Density-matrix bounds for the prop-2-eniminium ion (H₂CCHCHNH₂⁺) as it twists about C2–C3, (4e, 4o)

The model geometry is planar Cs, with these bond lengths in Å: C1–C2 1.34; C2–C3 1.42; C3–N 1.29; C1–H1 1.08; C1–H2 1.08; C2–H3 1.08; C3–H4 1.09; N–H5 1.02; N–H6 1.02. Angles: C3–C2–C1 122°, N–C3–C2 124°, H3–C2–C1 121°, H1–C1–C2 121°, H2–C1–C2 122°, H4–C3–C2 118°, H5–N–C3 121°, H6–N–C3 122°. Dihedrals: N–C3–C2–C1 180°, C3–C2–C1–H1 180°, H5–N–C3–C2 0°. From there the two halves turn rigidly about C2–C3, until the dihedral C1–C2–C3–N is θ = 0°, 30°, 60°, 90°, 120°, 150° and 180°. At each point H is the Coulomb Hamiltonian of 4 electrons in the 4 natural orbitals of a singlet CASSCF/6-31G solution, with 13 inner orbitals kept full. This finite model is defined by its integrals in double precision, and its lower bounds say nothing about the continuum.

Orbitals at 180° (main atomic weights):
1: π(C2–C3, C3–N); N 2p 51%, C3 2p 35%
2: π(C1–C2); C2 2p 42%, C1 2p 37%
3: π*(C1–C2); C1 2p 53%, C2 2p 21%
4: π*(C2–C3, C3–N); C3 2p 47%, C2 2p 24%

E(θ) is H's lowest singlet eigenvalue, in millihartree (mEh) from −171.228 hartree. The correlation energy will mean its depth below the restricted Hartree–Fock solution of H that is reached from Φ, the closed-shell determinant of these orbitals with most weight in that state. How do the lower bounds hold up along this path, and do MP2 or coupled cluster fall below them?

Energy bounds are rounded outwards (lower ones down, upper ones up), and MP2, CCSD and CCSD(T) energies towards E. The bounds' gaps, and the percentages that follow, come from the printed numbers, and are rounded up where marked ≤.

⟨H⟩ is linear in the one- and two-electron density matrices (the moments), so its minimum under conditions that every state obeys is a lower bound, here certified in interval arithmetic. The minimizing moments are called the optimum. With annihilators a, occupations n = a†a and their total N, ⟨B†B⟩ ≥ 0 for any linear combination B of monomials aa (D), a†a† (Q) or a†a (G). For aaa (T1) or a†aa (T2), the three-electron terms cancel in ⟨B†B + BB†⟩ ≥ 0. The moments are spin-invariant, and obey the sum rules ⟨X(N − 4)⟩ = ⟨XS_z⟩ = 0 for X = 1 or a†a.

Full CI gives the trial state Ψ, which is numerically exact, so the gaps below are the lower bounds' own slack.
θ | natural occupations | weight of Φ | correlation energy | E ≤
0° | 1.95 1.90 0.10 0.04 | 0.93 | 53.4 | −45.231
30° | 1.95 1.90 0.10 0.05 | 0.93 | 53.9 | −46.154
60° | 1.94 1.91 0.10 0.06 | 0.93 | 56.3 | −43.317
90° | 1.94 1.91 0.09 0.06 | 0.92 | 58.5 | −39.572
120° | 1.94 1.91 0.10 0.06 | 0.93 | 56.4 | −42.074
150° | 1.95 1.91 0.10 0.05 | 0.93 | 52.9 | −49.514
180° | 1.95 1.91 0.10 0.04 | 0.93 | 51.7 | −53.573

Lower bounds, with each gap as a share of the correlation energy:
θ | DQ | DQG | DQG+T1 | DQG+T1+T2
0° | −68.8 (44%) | −47.27 (3.8%) | −45.263 (0.060%) | −45.232 (≤ 0.0019%)
30° | −68.5 (41%) | −47.791 (3.0%) | −46.182 (0.052%) | −46.155 (≤ 0.0019%)
60° | −62.72 (34%) | −43.880 (1.0%) | −43.338 (0.037%) | −43.318 (≤ 0.0018%)
90° | −55.92 (28%) | −39.626 (0.092%) | −39.594 (0.038%) | −39.574 (≤ 0.0035%)
120° | −56.55 (26%) | −42.495 (0.75%) | −42.086 (0.021%) | −42.075 (≤ 0.0018%)
150° | −64.77 (29%) | −50.903 (2.6%) | −49.528 (0.026%) | −49.515 (≤ 0.0019%)
180° | −69.80 (31%) | −55.383 (3.5%) | −53.590 (0.033%) | −53.574 (≤ 0.0020%)
mean seconds | 0.01 | 0.02 | 0.02 | 0.07

Next is the DQG optimum, uncertified. An eigenvalue is the least value of a condition's mean square over B with coefficients of norm 1 (– if above −10⁻⁵).
θ | DQG gap | largest difference from Ψ's occupations | T1 eigenvalue | T2 eigenvalue | gap closed by T1
0° | 2.039 | 0.0051 | −0.0064 | −0.011 | 98%
30° | 1.637 | 0.0043 | −0.0061 | −0.010 | 98%
60° | 0.563 | 0.0016 | −0.0030 | −0.0052 | 96%
90° | 0.054 | 0.0002 | −0.00026 | −0.00042 | 59%
120° | 0.421 | 0.0011 | −0.0023 | −0.0040 | 97%
150° | 1.389 | 0.0036 | −0.0053 | −0.0089 | 99%
180° | 1.810 | 0.0045 | −0.0057 | −0.0097 | 99.1%

At 0°, where the DQG gap is largest in mEh, Ψ has the leading weights |2200⟩ 0.927, |2020⟩ 0.037, |1111⟩ 0.011 (digits are occupations of that point's natural orbitals, in order). The DQG optimum violates T1, for example on orbitals 1 [π(C3–N)], 2 [π(C1–C2)] and 4 [π*(C2–C3, C3–N)]. Take B₁ = a₄↑a₂↑a₁↓ and B₂ = a₄↓a₂↑a₁↑ (braces are anticommutators).
rounded mean of | Ψ | DQG
{B₁†, B₁} = n₁↓n₂↑n₄↑ + (1−n₁↓)(1−n₂↑)(1−n₄↑) = 1 − n₁↓ − n₂↑ − n₄↑ + n₁↓n₂↑ + n₁↓n₄↑ + n₂↑n₄↑ | 0.0041 | 0.0007
{B₂†, B₂} = n₁↑n₂↑n₄↓ + (1−n₁↑)(1−n₂↑)(1−n₄↓) | 0.0008 | 0.0006
{B₁†, B₂} = [n₂↑ + (1−n₂↑)]a†₁↓a†₄↑a₄↓a₁↑ = a†₁↓a†₄↑a₄↓a₁↑ | 0.0015 | 0.0030
In the last column the cross term's size exceeds the Cauchy–Schwarz limit √(0.0007×0.0006) = 0.0006. For B = B₁ − B₂, ⟨B†B + BB†⟩ = 0.0007 + 0.0006 − 2×0.0030 = −0.0047, against 0.0019 in Ψ. Alone, this 2×2 block gives E ≥ −46.911, closing 18% of the gap.

At 90°, Ψ has the leading weights |2200⟩ 0.924, |2020⟩ 0.046, |0202⟩ 0.029. The DQG optimum violates T1, for example on orbitals 1 [π(C3–N)], 2 [π(C1–C2)], 3 [π*(C1–C2)] and 4 [π*(C3–N)]. Take B₁ = a₄↓a₄↑a₂↑, B₂ = a₄↑a₃↑a₁↓ and B₃ = a₃↓a₃↑a₂↑.
rounded mean of | Ψ | DQG
{B₁†, B₁} = n₂↑n₄↑n₄↓ + (1−n₂↑)(1−n₄↑)(1−n₄↓) = 1 − n₂↑ − n₄↑ − n₄↓ + n₂↑n₄↑ + n₂↑n₄↓ + n₄↑n₄↓ | 0.07478 | 0.07738
{B₂†, B₂} = n₁↓n₃↑n₄↑ + (1−n₁↓)(1−n₃↑)(1−n₄↑) | 0.00007 | 0.00015
{B₃†, B₃} = n₂↑n₃↑n₃↓ + (1−n₂↑)(1−n₃↑)(1−n₃↓) | 0.00002 | 0.00001
{B₁†, B₂} = −[n₄↑ + (1−n₄↑)]a†₂↑a†₄↓a₃↑a₁↓ = −a†₂↑a†₄↓a₃↑a₁↓ | −0.00231 | −0.00338
{B₁†, B₃} = [n₂↑ + (1−n₂↑)]a†₄↑a†₄↓a₃↓a₃↑ = a†₄↑a†₄↓a₃↓a₃↑ | 0.00017 | 0.00154
{B₂†, B₃} = [n₃↑ + (1−n₃↑)]a†₁↓a†₄↑a₃↓a₂↑ = a†₁↓a†₄↑a₃↓a₂↑ | −0.00001 | 0.00005
For B = B₁ + 10B₂ − 11B₃, the last column gives ⟨B†B + BB†⟩ = 0.07738 + 100×0.00015 + 121×0.00001 − 20×0.00338 − 22×0.00154 − 220×0.00005 = −0.01889, against 0.03646 in Ψ. Alone, this 3×3 block gains next to nothing.

At 180°, Ψ has the leading weights |2200⟩ 0.930, |2020⟩ 0.034, |1111⟩ 0.013. The DQG optimum violates T1, for example on orbitals 1 [π(C2–C3, C3–N)], 2 [π(C1–C2)] and 4 [π*(C2–C3, C3–N)]. Take B₁ = a₄↑a₂↑a₁↓ and B₂ = a₄↓a₂↑a₁↑.
rounded mean of | Ψ | DQG
{B₁†, B₁} = n₁↓n₂↑n₄↑ + (1−n₁↓)(1−n₂↑)(1−n₄↑) = 1 − n₁↓ − n₂↑ − n₄↑ + n₁↓n₂↑ + n₁↓n₄↑ + n₂↑n₄↑ | 0.0052 | 0.0011
{B₂†, B₂} = n₁↑n₂↑n₄↓ + (1−n₁↑)(1−n₂↑)(1−n₄↓) | 0.0006 | 0.0005
{B₁†, B₂} = [n₂↑ + (1−n₂↑)]a†₁↓a†₄↑a₄↓a₁↑ = a†₁↓a†₄↑a₄↓a₁↑ | 0.0015 | 0.0033
In the last column the cross term's size exceeds the Cauchy–Schwarz limit √(0.0011×0.0005) = 0.0007. For B = B₁ − B₂, ⟨B†B + BB†⟩ = 0.0011 + 0.0005 − 2×0.0033 = −0.0050, against 0.0028 in Ψ. Alone, this 2×2 block gives E ≥ −55.122, closing 14% of the gap.

MP2, CCSD (iterated from the CISD amplitudes) and CCSD(T) are floating-point values for the same H, on the restricted Hartree–Fock solution that Φ relaxes to.
θ | HOMO–LUMO gap (hartree) | MP2 | CCSD | CCSD(T)
0° | 0.51 | −21.9 | −44.90 | −45.132
30° | 0.52 | −22.4 | −45.86 | −46.065
60° | 0.55 | −18.2 | −43.154 | −43.268
90° | 0.57 | −13.3 | −39.537 | −39.563
120° | 0.55 | −16.8 | −41.930 | −42.028
150° | 0.52 | −26.3 | −49.25 | −49.427
180° | 0.51 | −31.2 | −53.28 | −53.482
All the values shown lie above the upper bounds, and so above E.

One point's lower bound and another's upper bound enclose E(90°) − E(180°), which the trial energies put at 14.001.
conditions | at least | at most | width over that
DQG | −39.626 − (−53.573) = 13.947 | −39.572 − (−55.383) = 15.811 | 13%
DQG+T1 | −39.594 − (−53.573) = 13.979 | −39.572 − (−53.590) = 14.018 | 0.28%
DQG+T1+T2 | −39.574 − (−53.573) = 13.999 | −39.572 − (−53.574) = 14.002 | 0.021%
DQG proves that 180° is the lowest of these points in this orbital space, whereas DQ cannot rule out 0°, 30°, 60°, 90°, 120° or 150°.